Energy bounds for the spin-½ Heisenberg chain with bonds from the substitution A → ABB, B → AAA

An infinite chain has spins Sₙ of length ½ (ħ = 1). A bond of type A adds 0.25 Sₙ·Sₙ₊₁ to H, and one of type B adds Sₙ·Sₙ₊₁. The letters are those of the infinite word that A → ABB, B → AAA generates. Bound the ground-state energy per site, e.

Bounds are rounded outwards (lower ones down, upper ones up). Gaps come from the printed bounds.

The word begins ABBAAAAAAABBABBABBABBABB. The letter counts transform by [[1, 3], [2, 0]], with leading eigenvalue 3, so A and B have frequencies 3/5 and 2/5. Counting longer words in the substituted ones gives theirs likewise. Share each term equally among the windows of three spins that hold it. H is the sum of the windows' operators, so e is at least the mean of their lowest levels.

bonds | frequency | operator | lowest level
AA | 2/5 | 0.125 S₁·S₂ + 0.125 S₂·S₃ | −0.125
AB | 1/5 | 0.125 S₁·S₂ + 0.5 S₂·S₃ | −(5 + 2√13)/32 ≈ −0.3816
BA | 1/5 | 0.5 S₁·S₂ + 0.125 S₂·S₃ | −(5 + 2√13)/32 ≈ −0.3816
BB | 1/5 | 0.5 S₁·S₂ + 0.5 S₂·S₃ | −0.5

So e ≥ −0.3027.

On four spins equal shares give −0.3054. Shares may depend on the word, if they still add up along the chain. These optimized and rounded ones do better:

bonds | frequency | operator | lowest level
AAA | 1/3 | 0.1 S₁·S₂ + 0.1 S₂·S₃ + 0.05 S₃·S₄ | −(5 + 2√7)/80 ≈ −0.1286
AAB | 1/15 | 0.1 S₁·S₂ + 0.2 S₂·S₃ + 0.1 S₃·S₄ | −0.2
ABB | 1/5 | 0.5 S₂·S₃ + 0.4 S₃·S₄ | −(9 + 2√21)/40 ≈ −0.4541
BAA | 1/15 | 0.1 S₁·S₂ + 0.1 S₂·S₃ + 0.05 S₃·S₄ | −(5 + 2√7)/80 ≈ −0.1286
BAB | 2/15 | 0.1 S₁·S₂ + 0.2 S₂·S₃ + 0.1 S₃·S₄ | −0.2
BBA | 1/5 | 0.4 S₁·S₂ + 0.5 S₂·S₃ + 0.05 S₃·S₄ | −(19 + 2√91)/80 ≈ −0.4760

So e ≥ −0.2775.

On five spins equal shares give −0.2831. These optimized and rounded ones do better:

bonds | frequency | operator | lowest level
AAAA | 4/15 | 0.04 S₁·S₂ + 0.08 S₂·S₃ + 0.1 S₃·S₄ + 0.03 S₄·S₅ | −0.11935
AAAB | 1/15 | 0.04 S₁·S₂ + 0.04 S₂·S₃ + 0.02 S₃·S₄ + 0.02 S₄·S₅ | −0.05808
AABB | 1/15 | 0.08 S₁·S₂ + 0.14 S₂·S₃ + 0.32 S₃·S₄ + 0.26 S₄·S₅ | −0.38121
ABBA | 1/5 | 0.06 S₁·S₂ + 0.4 S₂·S₃ + 0.4 S₃·S₄ + 0.05 S₄·S₅ | −0.43905
BAAA | 1/15 | 0.02 S₁·S₂ + 0.02 S₂·S₃ + 0.06 S₃·S₄ + 0.03 S₄·S₅ | −0.06500
BABB | 2/15 | 0.04 S₁·S₂ + 0.06 S₂·S₃ + 0.3 S₃·S₄ + 0.26 S₄·S₅ | −0.32088
BBAA | 1/15 | 0.26 S₁·S₂ + 0.32 S₂·S₃ + 0.14 S₃·S₄ + 0.07 S₄·S₅ | −0.37687
BBAB | 2/15 | 0.26 S₁·S₂ + 0.3 S₂·S₃ + 0.08 S₃·S₄ + 0.04 S₄·S₅ | −0.32868

So e ≥ −0.2650.

From above, cut the chain into blocks in symmetrized ground states, so that cut bonds average to zero. For example, open blocks have ground energies −0.188 for A, −0.750 for B, −0.404 for AAA, −0.948 for AAB, −1.135 for ABB and −1.506 for BAB. Optimized cuts give e ≤ −0.206 for blocks of up to 2 spins, −0.243 for 4, −0.2509 for 6, −0.2511 for 8, −0.2518 for 10, −0.2532 for 12 and −0.2532 for 14. With up to six, the main blocks are BBABB (40% of the spins), AAAAA (20%) and AAABB (20%). After 6 substitutions A and B become blocks of 729 and 729 spins that tile the chain with the frequencies of A and B. On them, matrix-product states of bond dimension 16 have energies of at most −177.05 and −200.17, so the mean energy over the mean length gives e ≤ −0.2555.

In the optimized lower bounds below, each window may pass to the next any operator on their common spins, which can beat the shares printed above. A gap is the distance to −0.2555, as a fraction of |e| ≈ 0.2555.

spins | words | equal shares | gap | optimized | gap | time
3 | 4 | −0.3027 | 18% | −0.3027 | 18% | 0.06 s
4 | 6 | −0.3054 | 20% | −0.27501 | 7.6% | 0.1 s
5 | 8 | −0.2831 | 11% | −0.2639 | 3.3% | 0.2 s
6 | 10 | −0.285 | 12% | −0.2638 | 3.2% | 0.4 s
7 | 13 | −0.276 | 8.0% | −0.25931 | 1.5% | 1 s
8 | 16 | −0.277 | 8.4% | −0.2592 | 1.4% | 6 s

Hence −0.2592 ≤ e ≤ −0.2555. The lower bound comes from the optimized windows of eight spins in this table, by a separate certificate that is not printed.